A two-dimensional donor in a magnetic field B = 5

With a fixed charge and no spin, H = ½(p + A)² − 1/r, with A = (−2.5y, 2.5x), in effective atomic units. Enclose E, the lowest level with L_z = m = −1, in the 2D continuum.

Bounds, including intermediate ones, are rounded outwards (lower ones down, upper ones up), and each ε up to which W ≥ 0 is proved is rounded down. Gaps and percentages come from the printed numbers.

In this sector H = H₀ − 1/r with H₀ = ½p² + 3.125r² − 2.5. Its transverse frequency is 2.5. Its spectrum in the sector starts at E₀ = 2·2.5 − 2.5 = 2.5.

Dropping the diamagnetic term leaves the Coulomb level n = 3/2, so E ≥ −2/9 − 2.5. By the diamagnetic inequality, 0.445(p + A)² − 1/r ≥ −2/0.89. The rest of H is at least 0.274, so E ≥ −1.974. The tangent 3.125r² ≥ 2.232 − 0.39875/r² turns |m| = 1 into 0.45 and n into 0.95, so E ≥ −0.823. Giving 0.135p² to the attraction puts its level n = 3/2 at −(2/9)/0.27. Then H₀ − 0.135p² starts at 5·√0.73 − 2.5 ≥ 1.772. Together, E ≥ 0.948. From above, the trial function r e^(−λr) with n = 3/2 has ⟨H⟩ = 0.5λ² − (2/3)λ − 2.5 + 15.625/λ², and λ = 2.6 gives E ≤ 1.459.

To prove E ≥ ε, show that H − ε has no negative eigenvalue. For a share t of the kinetic energy, write H − ε = [t(p² + λ²)/2 − 1/r] + W. The bracket is diagonal in the Sturmians, which are Coulomb functions with the common exponent λ and ⟨1/r⟩ = 1. Its entries are tλn − 1, with n = radial nodes + |m| + ½, so only the first few are negative. If W ≥ 0, then W ≥ WP(PWP)⁻¹PW for any projector P (Aronszajn), and with P on a few Sturmians that leaves a finite matrix. For one function φ, with w = ⟨s, Wφ⟩ on each Sturmian s, the determinant changes sign, so that one negative eigenvalue is lifted, if ⟨φ, Wφ⟩ + Σw²/(tλn − 1) < 0. Sturmians left out of a table have w = 0.

Take t = 0.2069, λ = 3 and ε = 1.021. Then H₀ − 0.10345p² starts at 5·√0.7931 − 2.5 ≥ 1.9528. That is at least ε + tλ²/2 = 1.95205, so W ≥ 0. For the single Sturmian φ with n = 3/2,
  Wφ = [3.56895/r − 8.021 + 3.125r²]φ.
The table has each operator's element between s and φ at λ = 1. By scaling, w is their sum with the weights −8.021/3 ≈ −2.6737 and 3.125/3³ ≈ 0.11574, plus 3.56895 for s = φ.
s (n) | overlap | r² | w | tλn − 1 | w²/(tλn − 1)
3/2 | 3/2 | 15/2 | 0.4265 | −0.06895 | −2.638
5/2 | −√3/2 | −15√3/2 | 0.8120 | 0.55175 | 1.195
7/2 | 0 | 15√6/4 | 1.063 | 1.17245 | 0.9638
9/2 | 0 | −3√10/4 | −0.2745 | 1.79315 | 0.04202
The last column and ⟨φ, Wφ⟩ = 0.4265 add up to −0.011 < 0. That lifts the bracket's only negative entry, so E ≥ 1.021.

Now P takes all Sturmians with n ≤ N. The upper bound is Rayleigh–Ritz's in the same shells, with its own λ, and both are checked in interval arithmetic.
N | functions | λ | t | lower | upper | gap/binding | seconds, given λ
3/2 | 1 | 3 | 0.2069 | 1.021 | 1.46 | 0.30 | 0.03
5/2 | 2 | 4.5 | 0.1163 | 1.022 | 1.14 | 0.080 | 0.03
7/2 | 3 | 5.5 | 0.08341 | 1.0252 | 1.058 | 0.022 | 0.03
11/2 | 5 | 5 | 0.09772 | 1.02777 | 1.0296 | 0.0012 | 0.03
15/2 | 7 | 5 | 0.09772 | 1.027921 | 1.028026 | 7.1e-5 | 0.04
21/2 | 10 | 5 | 0.09771 | 1.027923 | 1.0279483 | 1.7e-5 | 0.02
29/2 | 14 | 8 | 0.042 | 1.027947238 | 1.027947255 | 1.2e-8 | 0.01
The binding energy obeys 1.472052745 ≤ E₀ − E ≤ 1.472052762, and relative gaps use its lower end. The earlier lower bounds fall short of the best upper one by 255% (free atom), 204% (diamagnetic inequality), 126% (tangent), 5.4% (shared kinetic energy) and 0.47% (one-function projection). For a host like CdTe (mass 0.1, permittivity 10) the energy unit is 27.2 meV, so this level lies about 40.0 meV below E₀ at 118 T.

At N = 21/2 and λ = 5, a small t leaves more Sturmians with tλn < 1, and a large t makes W ≥ 0 fail sooner:
t | 1/(tλ) | W ≥ 0 is proved up to ε = | lower
0.01 | 20.0 | 2.349 | none found
0.02 | 10.0 | 2.199 | 1.0264
0.05 | 4.00 | 1.748 | 1.02784
0.09771 | 2.05 | 1.028 | 1.027923
0.19 | 1.05 | −0.375 | −0.38

The best Ritz function's moments (uncertified), with the first trial's in brackets, are ⟨1/r⟩ ≈ 1.55 (1.73) and ⟨r²⟩ ≈ 0.688 (0.740).

Varying B:
B | E₀ | binding at least | at most
1.75 | 0.875 | 0.9037 | 0.9038
3.5 | 1.75 | 1.2442 | 1.2443
5 | 2.5 | 1.4720 | 1.4721
7 | 3.5 | 1.7279 | 1.7280

The sector's lowest level of H + gr² is concave in g, and its slope is the mean ⟨r²⟩. So the chords between lower bounds at ±g and E ≤ 1.027947255 enclose that mean.
g | lower at g | lower at −g | mean ≥ | ≤
0.9 | 1.611266636 | 0.360536034 | 0.648 | 0.742
0.09 | 1.089493777 | 0.965580146 | 0.6838 | 0.6930
0.009 | 1.034138258 | 1.021748014 | 0.68788 | 0.68881
The magnetic moment is −dE/dB = 0.5 − 1.25⟨r²⟩, so it lies between −0.3611 and −0.3598.